The best order of 5 unequal ions in a linear harmonic trap

5 classical particles move on the x axis: 3 of kind A (charge q = 3, trap energy 0.5x²), 1 of kind B (charge q = 4, trap energy 0.5x²) and 1 of kind C (charge q = 6, trap energy 0.5x²). A pair at distance r adds qq′/r. Find the order in the ground state, and enclose its energy E₀.

Bounds, including the cost of other orders, are rounded outwards (lower ones down, upper ones up), and the closest rival's energy down and its slack up. Percentages come from the printed bounds.

Clusters first. Write each trap energy as kx²/2. The k total 5, so Lagrange's identity bounds the trap energy below by Σ_pairs kk′r²/10, and each pair can be minimized alone.
pair | number | energy | best r | minimum
AA | 3 | (1/10)r² + 9/r | 3.557 | 3.7954
AB | 3 | (1/10)r² + 12/r | 3.915 | 4.5979
AC | 3 | (1/10)r² + 18/r | 4.481 | 6.0249
BC | 1 | (1/10)r² + 24/r | 4.932 | 7.2986
So E₀ ≥ 50.55. The sum of a triple's three such pair energies has the minimum (certified as below) AAA 12.704 (×1), AAB 14.314 (×3), AAC 17.175 (×3), BAC 19.185 (×3). Each pair lies in 3 triples, and dividing the total by 3 gives E₀ ≥ 54.90. The 5 clusters of 4, divided by 3, give 58.11.

In a fixed order each pair energy is convex in x′ − x, so it lies above its tangent at trial positions, a constant force qq′/r². The particles then decouple. With G the net force on one from the others, minimizing kx²/2 − Gx gives E ≥ E_trial − Σ (kx − G)²/(2k) for that whole order. Take BAAAC at −4, −1.8, −0.1, 1.6, 4.3. For each later particle, a row gives the distance, the pair energy and the force on that particle.
B₁ | 2.2, 5.4545, 2.4793 | 3.9, 3.0769, 0.789 | 5.6, 2.1429, 0.3827 | 8.3, 2.8916, 0.3484
A₂ | 1.7, 5.2941, 3.1142 | 3.4, 2.6471, 0.7785 | 6.1, 2.9508, 0.4837
A₃ | 1.7, 5.2941, 3.1142 | 4.4, 4.0909, 0.9298
A₄ | 2.7, 6.6667, 2.4691
particle | G | kx | slack
B₁ | −3.9994 | −4 | 1.8×10⁻⁷
A₂ | −1.8971 | −1.8 | 0.0047
A₃ | −0.1408 | −0.1 | 0.00083
A₄ | 1.8063 | 1.6 | 0.021
C₅ | 4.231 | 4.3 | 0.0024
The rows' pair energies sum to 13.5659 + 10.892 + 9.385 + 6.6667, and the trap adds 20.1500. The minimum for BAAAC is therefore in [60.630, 60.660].

trial for BAAAC | lower | upper | gap/E₀
equal spacing 2.1 from −4.2, matched to the equilibrium | 53.1 | 61.9 | 15%
equilibrium rounded to 0.1 | 60.630 | 60.660 | 0.049%
equilibrium rounded to 0.01 | 60.6545 | 60.6562 | 0.0028%
equilibrium rounded to 0.001 | 60.6559574 | 60.6559644 | 1.2×10⁻⁵%
Measured from the final upper bound, the cluster bounds leave 17%, 9.5% and 4.2%.

The closest rival, ABAAC, taken at −4, −2, −0.1, 1.7, 4.3, has the unbalanced forces −0.13, 0.195, 0.308, −0.431, 0.158, so it can't go below its energy less its slack, 62.132 − 0.181 = 61.951. Certifying all 10 orders (up to reflection) at their equilibria, in interval arithmetic, took 0.02 s.
rank | order | spacings | E, at least
1 | BAAAC | 2.19, 1.71, 1.73, 2.67 | 60.6559633
2 | ABAAC | 2.04, 1.90, 1.73, 2.66 | 62.11
3 | AAABC | 1.89, 1.70, 1.91, 2.84 | 62.34
4 | AABAC | 1.89, 1.86, 1.90, 2.66 | 62.60
5 | ACAAB | 2.29, 2.22, 1.71, 2.18 | 64.73
6 | AAACB | 1.89, 1.70, 2.22, 2.61 | 65.01
7 | AACAB | 1.88, 2.13, 2.15, 2.18 | 65.98
8 | ABACA | 2.03, 1.90, 2.23, 2.28 | 66.25
9 | AABCA | 1.88, 1.85, 2.41, 2.27 | 66.84
10 | AACBA | 1.87, 2.12, 2.36, 2.01 | 67.60
The first equilibrium's energy is at most 60.6559634. So 60.6559633 ≤ E₀ ≤ 60.6559634, and the ground state is BAAAC. Any inequivalent order costs at least 1.4 more, about 2.3% of E₀.